The mean repulsion in the lowest ⁵Pᵉ level of Ar¹⁴⁺, from bounds on energies

Ar¹⁴⁺ has four electrons around a clamped point nucleus of charge Z = 18. In the continuum, H = Σᵢ(pᵢ²/2 − 18/rᵢ) + Σᵢ<ⱼ 1/rᵢⱼ hartree. The sector ⁵Pᵉ has spin 2, L = 1 and even parity, with multiplets at E₁ ≤ E₂ ≤ …. Enclose the mean of A = Σᵢ<ⱼ 1/rᵢⱼ in the exact state at E₁.

Bounds are rounded outwards (lower ones down, upper ones up), with the last percentage rounded down. Widths and that percentage come from the printed numbers.

Let E(s) be the lowest ⁵Pᵉ level of H + sA. Using the exact state as a trial function for it gives E(s) ≤ E₁ + s⟨A⟩. So an upper bound on E₁ and a lower bound on E(s) confine ⟨A⟩, from below if s > 0 and from above if s < 0. With 320 Gaussians exp(−Σ aᵢⱼ rᵢ·rⱼ) times one component of u × v, with u and v linear in the rᵢ, projected on ⁵Pᵉ, E₁ ≤ −264.926706. That state has ⟨A⟩ = 17.897, which isn't a bound. A separate calculation gives E₁ ≥ −264.928 and E₂ ≥ −246.580.

The free step is s = −1, where the sector begins with 1s2s2p² at −283.5. It gives ⟨A⟩ ≤ 18.574. For comparison, unscreened orbitals (1s2s2p²) have, in Slater integrals, F⁰(1s,2s) − G⁰(1s,2s) + 2F⁰(1s,2p) − 2G¹(1s,2p)/3 + 2F⁰(2s,2p) − 2G¹(2s,2p)/3 + F⁰(2p,2p) − F²(2p,2p)/5 = (17/81 − 16/729 + 118/243 − 224/6561 + 83/256 − 15/256 + 93/512 − 9/512)Z ≈ 1.0691Z = 19.244.

Smaller steps need Temple's inequality, and so a lower bound ρ on the second level of H + sA. For s > 0, A ≥ 0 lets ρ stay at −246.580. For s < 0, H + sA = (1 − |s|)H + |s|(H − A), so ρ = −246.580(1 − |s|) − 283.5|s| will do. We reoptimize the Gaussians for each s, and use the form of the inequality that weights the residual by inverse kinetic energy, in ball arithmetic. The sixth column is the width of E(s)'s enclosure divided by the size of s.
s | ρ | E(s) ≤ | E(s) ≥ | ⟨A⟩ | width per step | seconds
−0.3 | −257.656 | −270.357018 | −270.358047 | ≤ 18.105 | 0.0034 | 220
−0.1 | −250.272 | −266.723200 | −266.723934 | ≤ 17.9723 | 0.0073 | 230
−0.03 | −247.688 | −265.464218 | −265.465108 | ≤ 17.9468 | 0.030 | 210
0.03 | −246.580 | −264.390425 | −264.391332 | ≥ 17.8458 | 0.030 | 210
0.1 | −246.580 | −263.143903 | −263.144684 | ≥ 17.8202 | 0.0078 | 240
0.3 | −246.580 | −259.619489 | −259.620671 | ≥ 17.686 | 0.0039 | 220

The best steps are 0.03 and −0.03, so 17.8458 ≤ ⟨A⟩ ≤ 17.9468, a width of 0.56% of 17.897. At s = 0 the same inequality gives E₁ ≥ −264.927589, a width of only 8.8×10⁻⁴. The upper bounds at s = 0 and ±0.3 bend as −0.68s², so a step costs about 0.68|s| + 8.8×10⁻⁴/|s|. That is least at |s| = 0.036, where the two sides add up to 0.098, against the actual 0.10.

With −264.927589 ≤ E₁ ≤ −264.926706, the virial theorem 2E₁ = ⟨A⟩ − 18⟨Σ1/rᵢ⟩ puts ⟨Σ1/rᵢ⟩ in [30.4277, 30.4335], against 31.50 without repulsion. By Jensen's inequality the mean distance between two electrons is at least 6/17.9468 ≥ 0.334, and the trial state's is 0.420. The unscreened 19.244 is at least 7.2% too high.